Building a superpotential for the Cornell potential for bottomonium, one function at a time

In the continuum in three dimensions, H = −0.2∇² + V(r), in GeV and GeV⁻¹, for two quarks of mass 5, with V(r) = −0.25/r + 0.15r. Bound the lowest level E with ℓ = 2 and with ℓ = 4 by factorizing H. Errors are relative to the kinetic energy.

Bounds are rounded outwards (lower ones down, upper ones up). Errors come from the printed numbers, unless stated otherwise; those marked "under" are worst cases, rounded up.

For ℓ = 2 and any φ(r), let A = d/dr − 3/r + φ. On reduced radial functions H = 0.2A†A + L, where L = V + 0.2(φ′ + 6φ/r − φ²), so E ≥ inf L (Barta), as A†A ≥ 0. If the solution of Au = 0 has a finite norm and energy, it gives the upper bound ⟨L⟩. Maximizing inf L is a convex problem. Of 32 candidate terms, each step adds the one that does best and can be rounded and proved in interval arithmetic, with near ties going to the shorter formula. A few of the others, picked by rank, are compared with it, using unrounded and uncertified optima. The tables give each step's bounds, L at a few radii, and the time to round and prove the lower bound. Errors are measured from the middle of the node count's interval.

1. Alone, √(1 + r) leaves an error of 8.3%. Using a constant instead would make it 2.4 times as large, and using 1/(10 + r) instead would make it 3.3 times as large. With φ = 0.6√(1 + r), L = −0.25/r − 0.072 + 0.078r + 0.72√(1 + r)/r + 0.06/√(1 + r) ≥ 0.588, tightest at r ≈ 3.0. Here u = r³ exp(−0.4(1 + r)^(3/2)).
2. Adding e^(−0.1r) removes 98% of the error. That gain would be 98% as large with r/(100 + r²), 88% with r e^(−r) and under 1% with 1/r. With φ = 0.799√(1 + r) − 0.585e^(−0.1r), L = −0.25/r − 0.1276802 + 0.0223198r + 0.9588√(1 + r)/r + 0.186966√(1 + r)e^(−0.1r) − 0.702e^(−0.1r)/r + 0.0117e^(−0.1r) + 0.0799/√(1 + r) − 0.068445e^(−0.2r) ≥ 0.60964, tightest at r ≈ 2.4 and 9.0. Here u = r³ exp(−799(1 + r)^(3/2)/1500 − 5.85e^(−0.1r)).
3. Adding r/(1 + r²) removes 95% of the error. That gain would be 91% as large with r e^(−r), 30% with √(5 + r) and under 1% with 1/r. With φ = 0.796√(1 + r) − 0.5517e^(−0.1r) − 0.05988r/(1 + r²), φ′ = 0.398/√(1 + r) + 0.05517e^(−0.1r) + 0.05988(1 + r)(r − 1)/(1 + r²)² and L ≥ 0.610131, tightest at r ≈ 1.5 and 3.0.
4. Adding r e^(−0.2r) removes 80% of the error. That gain would be 82% as large with r/(25 + r²). With φ = 0.7928√(1 + r) − 0.582e^(−0.1r) − 0.01661r/(1 + r²) + 0.009582r e^(−0.2r), φ′ = 0.3964/√(1 + r) + 0.0582e^(−0.1r) + 0.01661(1 + r)(r − 1)/(1 + r²)² + 0.0019164(5 − r)e^(−0.2r) and L ≥ 0.6101537, tightest at r ≈ 1.2, 2.5 and 4.1.

A validated node count gives 0.610159238 < E < 0.610159239, with a kinetic energy near 0.266.
step | lower | error | upper | error | L(1) | L(2) | L(2.9) | L(3.8) | L(5) | time
1 | 0.588 | 8.3% | 0.6123 | 0.80% | 0.817 | 0.617 | 0.589 | 0.601 | 0.645 | 20 ms
2 | 0.60964 | 0.20% | 0.61015986 | 0.00023% | 0.61569 | 0.60989 | 0.60980 | 0.61039 | 0.61079 | 80 ms
3 | 0.610131 | 0.011% | 0.610159270 | 0.000012% | 0.610980 | 0.610162 | 0.610133 | 0.610147 | 0.610149 | 0.1 s
4 | 0.6101537 | 0.0021% | 0.6101592398 | under 7×10⁻⁷% | 0.6101887 | 0.6101591 | 0.6101551 | 0.6101549 | 0.6101874 | 0.2 s

Refitting without one term multiplies the final unrounded error by 3200 (√(1 + r)), 200 (e^(−0.1r)), 47 (r/(1 + r²)) and 4.9 (r e^(−0.2r)). At step 4 the dual optimum (uncertified), the lowest-energy distribution that these terms can't rule out, puts probabilities 0.06, 0.63 and 0.31 at r ≈ 1.2, 2.5 and 4.1. Its ⟨r⟩ ≈ 2.92 and ⟨V⟩ ≈ 0.343 compare with the true 2.92 and 0.344.

For ℓ = 4, L = V + 0.2(φ′ + 10φ/r − φ²).

1. Alone, √(1 + r) leaves an error of 5.4%. Using a constant instead would make it 2.5 times as large, and using 1/(10 + r) instead would make it 3.5 times as large. With φ = 0.58√(1 + r), L = −0.25/r − 0.06728 + 0.08272r + 1.16√(1 + r)/r + 0.058/√(1 + r) ≥ 0.875, tightest at r ≈ 4.0. Here u = r⁵ exp(−29(1 + r)^(3/2)/75).
2. Adding r/√(100 + r²) removes 98% of the error. That gain would be 98% as large with r/(4 + r²). With φ = 0.226√(1 + r) + 2.069r/√(100 + r²), L = −0.25/r − 0.0102152 + 0.1397848r + 0.452√(1 + r)/r + 0.0226/√(1 + r) − 0.1870376r√(1 + r)/√(100 + r²) + 4.5518/√(100 + r²) − 0.8561522r²/(100 + r²) − 0.4138r²/(100 + r²)^(3/2) ≥ 0.89296, tightest at r ≈ 3.0 and 4.9. Here u = r⁵ exp(−113(1 + r)^(3/2)/750 − 2.069√(100 + r²)).
3. Adding e^(−0.1r) removes 78% of the error. That gain would be 94% as large with a constant. With φ = 0.666√(1 + r) + 0.396r/√(100 + r²) − 0.5408e^(−0.1r), φ′ = 0.333/√(1 + r) + 39.6/(100 + r²)^(3/2) + 0.05408e^(−0.1r) and L ≥ 0.893238, tightest at r ≈ 3.0 and 4.7.

A validated node count gives 0.893316163 < E < 0.893316164, with a kinetic energy near 0.341.
step | lower | error | upper | error | L(2) | L(3.1) | L(4.1) | L(5.1) | L(7) | time
1 | 0.875 | 5.4% | 0.8951 | 0.52% | 1.011 | 0.895 | 0.876 | 0.891 | 0.965 | 20 ms
2 | 0.89296 | 0.10% | 0.8933195 | 0.00098% | 0.89716 | 0.89297 | 0.89310 | 0.89300 | 0.90001 | 90 ms
3 | 0.893238 | 0.023% | 0.89331638 | 0.000063% | 0.893886 | 0.893240 | 0.893258 | 0.893262 | 0.89513 | 0.2 s

At step 2 the dual optimum (uncertified), the lowest-energy distribution that these terms can't rule out, puts probabilities 0.40 and 0.60 at r ≈ 2.98 and 4.87. Its ⟨r⟩ ≈ 4.11 and ⟨V⟩ ≈ 0.553 compare with the true 4.11 and 0.553.

These factorizations alone put the excitation energy between 0.283078 and 0.283163.